A one-dimensional cluster A₂B₂ with contact forces

The real line holds two bosons A of mass 1 and two bosons B of mass 3. H = Σpᵢ²/2mᵢ + Σgᵢⱼδ(xᵢ − xⱼ) over six pairs (ħ = 1), where g(AA) = 1, g(AB) = −4 and g(BB) = 1. Is A₂B₂ stable, and where is the bottom E of its spectrum?

Decimal bounds, including those on the margin of stability, are rounded outwards (lower ones down, upper ones up). Percentages come from the printed bounds.

A pair of reduced mass μ has the cusp exp(−κ|x|), with κ = −μg: κ(AA) = −1 × 1/2 = −1/2, κ(AB) = 4 × 3/4 = 3 and κ(BB) = −1 × 3/2 = −3/2. So AB is bound at −½ × 3 × 4 = −6.

Hall–Post: the internal kinetic energy is the sum of the pairs' relative ones with weights (mᵢ + mⱼ)/8, and each weight divides that pair's energy. Dropping the AA and BB repulsion leaves E ≥ −4 × 6/(1/2) = −48.

Barta: E is at least the least Hψ/ψ of any positive ψ. The product ψ of the six cusps cancels every δ, and decays in each gap at the rate a = Σκ of the pairs spanning it. With vᵢ = −∂ᵢ ln ψ/mᵢ, the four orderings up to reflection have
ordering | a | v | Hψ/ψ = −Σ½mv² | probability
AABB | 11/2, 12, 9/2 | −11/2, −13/2, 5/2, 3/2 | −121/8 − 169/8 − 75/8 − 27/8 = −49 | 33/233
ABAB | 11/2, 4, 9/2 | −11/2, 1/2, −1/2, 3/2 | −121/8 − 3/8 − 1/8 − 27/8 = −19 | 99/233
ABBA | 11/2, 4, 11/2 | −11/2, 1/2, −1/2, 11/2 | −121/8 − 3/8 − 3/8 − 121/8 = −31 | 81/466
BAAB | 9/2, 4, 9/2 | −3/2, 1/2, −1/2, 3/2 | −27/8 − 1/8 − 1/8 − 27/8 = −7 | 121/466
The least value, in AABB, proves E ≥ −49. The probabilities go as 1/Πa, halved for ABBA and BAAB with no separate mirror image, and averaging gives E ≤ −5177/233 ≤ −22.2188.

The v need not be a gradient. Squaring ∂ᵢ + mᵢvᵢ proves E ≥ −max Σ½mv² whenever the separation speeds of two neighbours, before and after their exchange, add up to at least −2g: −2 for AA, 8 for AB and −2 for BB. The optimum rounds to this, with v reversed and negated in mirror images.
ordering | v | Σ½mv²
AABB | −3.89, −4.89, 1.96, 0.96 | 26.6669
ABAB | −5.44, −0.91, 0.24, 2.65 | 26.6015
ABBA | −5.09, 0.5, −0.5, 5.09 | 26.6581
BAAB | −2.97, 0.5, −0.5, 2.97 | 26.7127
In ABAB, for instance, AB has 4.53 + 3.47 = 8 with BAAB, BA has 1.15 + 6.85 = 8 with AABB and AB has 2.41 + 5.59 = 8 with ABBA. Hence E ≥ −26.7127.

For an upper bound, let the rate in a gap depend freely on the two groups that it separates: a = 5.2 for A–AB₂, 6.3 for B–A₂B, 10.7 for A₂–B₂ and 6 for AB–AB.
ordering | probability | v | Σ½mv² | contacts Σga
AABB | 0.2174 | −5.2, −5.5, 22/15, 2.1 | 38.49 | 5.2 − 42.8 + 6.3 = −31.3
ABAB | 0.3877 | −5.2, −4/15, −0.3, 2.1 | 20.29 | −20.8 − 24 − 25.2 = −70
ABBA | 0.2349 | −5.2, −4/15, 4/15, 5.2 | 27.25 | −20.8 + 6 − 20.8 = −35.6
BAAB | 0.1600 | −2.1, 0.3, −0.3, 2.1 | 13.32 | −25.2 + 6 − 25.2 = −44.4
The unrounded entries give E ≤ −24.6455, and sums of 3, 8 and 24 such functions, with identical particles told apart and then symmetrized, give −24.9418, −25.2072 and −25.2667 (1.5 s).

Against E ≤ −25.2667, relative gaps are 90% for Hall–Post, 94% for Barta and 5.5% for the unrounded v, whose bound is −26.6476 (10 ms). Dropping the AA repulsion lowers that to −28.868. Dropping the BB repulsion lowers that to −28.981. Uncertified, the optimum's multipliers (and the trial state) give probability 0.331 (0.388) to ABAB, 0.309 (0.247) to AABB and 0.259 (0.232) to ABBA, the trial state's three likeliest orderings, while ⟨δ⟩ is 2.05 (2.08) for AA, 3.57 (3.45) for AB and 1.82 (2.53) for BB.

The same bound on the fragments gives thresholds of at least −13.2426 for A + AB₂, −12 for AB + AB, at least −10.8583 for B + A₂B and 0 for A₂ + B₂. So A₂B₂ is stable, by at least 12.0241, or about 48% of |E|.